Contact forces on a line: energy bounds for AAB, AAAB, AAAAB and AAAAAB with masses 1 : 4

Particles on a continuous line, at zero total momentum, have H = Σpᵢ²/2mᵢ − Σgᵢⱼ δ(xᵢ − xⱼ), with ħ = 1, masses m_A = 1 and m_B = 4, and couplings g_AA = 1 and g_AB = 2. Like particles are bosons. Bound the bottom E of the spectrum of AAB, AAAB, AAAAB and AAAAAB, and test its stability.

Bounds given as decimals are rounded outwards (lower ones down, upper ones up), and decimal values of ε down. Percentages come from the printed numbers.

Pairs. If the kinetic energy is shared out as Σaᵢⱼpᵢⱼ², with pᵢⱼ conjugate to xᵢ − xⱼ, each attractive pair contributes at least −g²/4a. With μ the reduced mass, the naive a = 1/[2μ(N − 1)], for N particles, drops the pairs' overall motion, and Hall and Post's a = (mᵢ + mⱼ)/(2μΣm) does not. Their optimized version also mixes spectators' momenta into each pᵢⱼ (particles are numbered alphabetically). Percentages are gaps to the best upper bound, relative to its size.
For AAB, the attractive pairs AA and AB get a = (1/2, 5/16) and E ≥ −1/2 + 2 × (−16/5) = −69/10 (63%), or a = (1/3, 25/48) and E ≥ −3/4 + 2 × (−48/25) ≥ −4.590 (8.5%). Optimizing gained nothing, once the mixing was rounded to simple fractions.
For AAAB, the attractive pairs AA and AB get a = (1/3, 5/24) and E ≥ 3 × (−3/4) + 3 × (−24/5) = −333/20 (105%), or a = (2/7, 25/56) and E ≥ 3 × (−7/8) + 3 × (−56/25) ≥ −9.345 (15%). Optimizing gained nothing, once the mixing was rounded to simple fractions.
For AAAAB, the attractive pairs AA and AB get a = (1/4, 5/32) and E ≥ 6 × (−1) + 4 × (−32/5) = −158/5 (133%), or a = (1/4, 25/64) and E ≥ 6 × (−1) + 4 × (−64/25) = −406/25 (20%). Optimizing gained nothing, once the mixing was rounded to simple fractions.
For AAAAAB, the attractive pairs AA and AB get a = (1/5, 1/8) and E ≥ 10 × (−5/4) + 5 × (−8) = −105/2 (153%), or a = (2/9, 25/72) and E ≥ 10 × (−9/8) + 5 × (−72/25) = −513/20 (23%). Optimizing gained nothing, once the mixing was rounded to simple fractions.

Orderings. Cut space into the orderings of the particles, and split each contact's g into shares y and y′ for the two orderings that meet there. In one ordering, give the particles numbers u that step up by y from left to right. Completing the squares |∂ᵢΨ + 2mᵢuᵢΨ|², with Σmu shifted to 0, absorbs those shares and leaves the energy ε = −2[Σmu² − (Σmu)²/Σm], so E ≥ min ε. One choice is y = g/2. Another is Barta's, 2mᵢuᵢ = −∂ᵢ ln ψ for ψ = exp(−Σκᵢⱼ|xᵢ − xⱼ|) with κ = μg, and then ε is ψ's local energy. Mirror images are counted together.
For AAB, κ = 1/2 (AA) and 8/5 (AB).
ordering | ε for y = g/2 | 2mu from ψ | its ε
AAB | −53/12 | −21/10, −11/10, 16/5 | −4.090
ABA | −4 | −21/10, 0, 21/10 | −4.410
Halving is limited by AAB, where u = (0, 1/2, 3/2) and E ≥ −2[37/4 − (13/2)²/6] = −53/12 (4.4%). Barta's choice is limited by ABA, and gives E ≥ −4.410 (4.3%).
For AAAB, κ = 1/2 (AA) and 8/5 (AB).
ordering | ε for y = g/2 | 2mu from ψ | its ε
AAAB | −61/7 | −13/5, −8/5, −3/5, 24/5 | −193/25
AABA | −55/7 | −13/5, −8/5, 8/5, 13/5 | −209/25
Halving is limited by AAAB, where u = (0, 1/2, 1, 2) and E ≥ −2[69/4 − (19/2)²/7] = −61/7 (7.1%). Barta's choice is limited by AABA, and gives E ≥ −209/25 (2.7%).
For AAAAB, κ = 1/2 (AA) and 8/5 (AB).
ordering | ε for y = g/2 | 2mu from ψ | its ε
AAAAB | −59/4 | −31/10, −21/10, −11/10, −1/10, 32/5 | −637/50
AAABA | −215/16 | −31/10, −21/10, −11/10, 16/5, 31/10 | −137/10
AABAA | −13 | −31/10, −21/10, 0, 21/10, 31/10 | −701/50
Halving is limited by AAAAB, where u = (0, 1/2, 1, 3/2, 5/2) and E ≥ −2[57/2 − 13²/8] = −59/4 (8.7%). Barta's choice is limited by AABAA, and gives E ≥ −701/50 (3.3%).
For AAAAAB, κ = 1/2 (AA) and 8/5 (AB).
ordering | ε for y = g/2 | 2mu from ψ | its ε
AAAAAB | −205/9 | −18/5, −13/5, −8/5, −3/5, 2/5, 8 | −97/5
AAAABA | −21 | −18/5, −13/5, −8/5, −3/5, 24/5, 18/5 | −517/25
AAABAA | −181/9 | −18/5, −13/5, −8/5, 8/5, 13/5, 18/5 | −533/25
Halving is limited by AAAAAB, where u = (0, 1/2, 1, 3/2, 2, 3) and E ≥ −2[87/2 − 17²/9] = −205/9 (9.6%). Barta's choice is limited by AAABAA, and gives E ≥ −533/25 (2.5%).

Best shares. Maximizing min ε, with y + y′ ≥ g at each contact, is a convex problem, whose solution is rounded here. The last column compares its multipliers with the orderings' probabilities in the best one-term trial state shown below, each rounded so that they add up to 1. For AAB:
ordering | y | ε | probability
AAB | 0.5, 0.972 | −4.233 | 0.558 / 0.568
ABA | 1.028, 1.028 | −4.228 | 0.442 / 0.432
So E ≥ −4.233, and with six decimals in y, E ≥ −4.22991 (0.019%, 0.05 s).
For AAAB:
ordering | y | ε | probability
AAAB | 0.5, 0.5, 0.943 | −8.140 | 0.338 / 0.347
AABA | 0.5, 1, 1.057 | −8.140 | 0.662 / 0.653
So E ≥ −8.140, and with six decimals in y, E ≥ −8.1395 (0.031%, 0.01 s).
For AAAAB:
ordering | y | ε | probability
AAAAB | 0.5, 0.5, 0.5, 0.914 | −13.58 | 0.218 / 0.229
AAABA | 0.5, 0.5, 0.971, 1.086 | −13.58 | 0.483 / 0.480
AABAA | 0.5, 1.029, 1.029, 0.5 | −13.59 | 0.299 / 0.291
So E ≥ −13.59, and with six decimals in y, E ≥ −13.5785 (0.032%, 0.02 s).
For AAAAAB:
ordering | y | ε | probability
AAAAAB | 0.5, 0.5, 0.5, 0.5, 0.885 | −20.80 | 0.147 / 0.156
AAAABA | 0.5, 0.5, 0.5, 0.943, 1.115 | −20.81 | 0.355 / 0.356
AAABAA | 0.5, 0.5, 1, 1.057, 0.5 | −20.80 | 0.498 / 0.488
So E ≥ −20.81, and with six decimals in y, E ≥ −20.7969 (0.033%, 0.02 s).

Upper bounds. The state exp(−Σ c × gap between neighbours) is continuous if each rate c depends only on the two groups that the gap separates, and an ordering then has weight Π1/c, as does its mirror image.
For AAB, ψ has c = 21/10 (A|AB) and 16/5 (B|AA), and the weighted mean of its unrounded ε gives E ≤ −4.228. A sum of six such terms gives −4.22910 (0.1 s).
For AAAB, ψ has c = 13/5 (A|AAB), 24/5 (B|AAA) and 21/5 (AA|AB), and the weighted mean of its ε gives E ≤ −301/37. Rates (2.6, 4.9, 4.2) give −8.1359, and a sum of six such terms gives −8.1370 (0.2 s).
For AAAAB, ψ has c = 31/10 (A|AAAB), 32/5 (B|AAAA), 26/5 (AA|AAB) and 63/10 (AB|AAA), and the weighted mean of its ε gives E ≤ −13.57. Rates (3.1, 6.5, 5.2, 6.3) give −13.5718, and a sum of six such terms gives −13.5741 (0.6 s).
For AAAAAB, ψ has c = 18/5 (A|AAAAB), 8 (B|AAAAA), 31/5 (AA|AAAB), 42/5 (AB|AAAA) and 39/5 (AAA|AAB), and the weighted mean of its ε gives E ≤ −769/37. Rates (3.6, 8.2, 6.2, 8.5, 7.8) give −20.7876, and a sum of six such terms gives −20.7900 (0.5 s).

Result. The same method bounds the fragments, whose energies are the break-up thresholds. For AAB, −4.22991 ≤ E ≤ −4.22910. The thresholds obey E(AB) ≥ −8/5 and E(AA) ≥ −1/4, so AAB is stable by at least 2.6. For AAAB, −8.1395 ≤ E ≤ −8.1370. The thresholds obey E(AAB) ≥ −4.2300, E(AB) + E(AA) ≥ −1.8500 and E(AAA) ≥ −1.0000, so AAAB is stable by at least 3.9. For AAAAB, −13.5785 ≤ E ≤ −13.5741. The thresholds obey E(AAAB) ≥ −8.1395, E(AAB) + E(AA) ≥ −4.4800, E(AAA) + E(AB) ≥ −2.6000 and E(AAAA) ≥ −2.5000, so AAAAB is stable by at least 5.4. For AAAAAB, −20.7969 ≤ E ≤ −20.7900. The thresholds obey E(AAAAB) ≥ −13.5785, E(AAAB) + E(AA) ≥ −8.3895, E(AAB) + E(AAA) ≥ −5.2300 and E(AAAAA) ≥ −5.0000, and the rest are no lower than the last, so AAAAAB is stable by at least 7.2.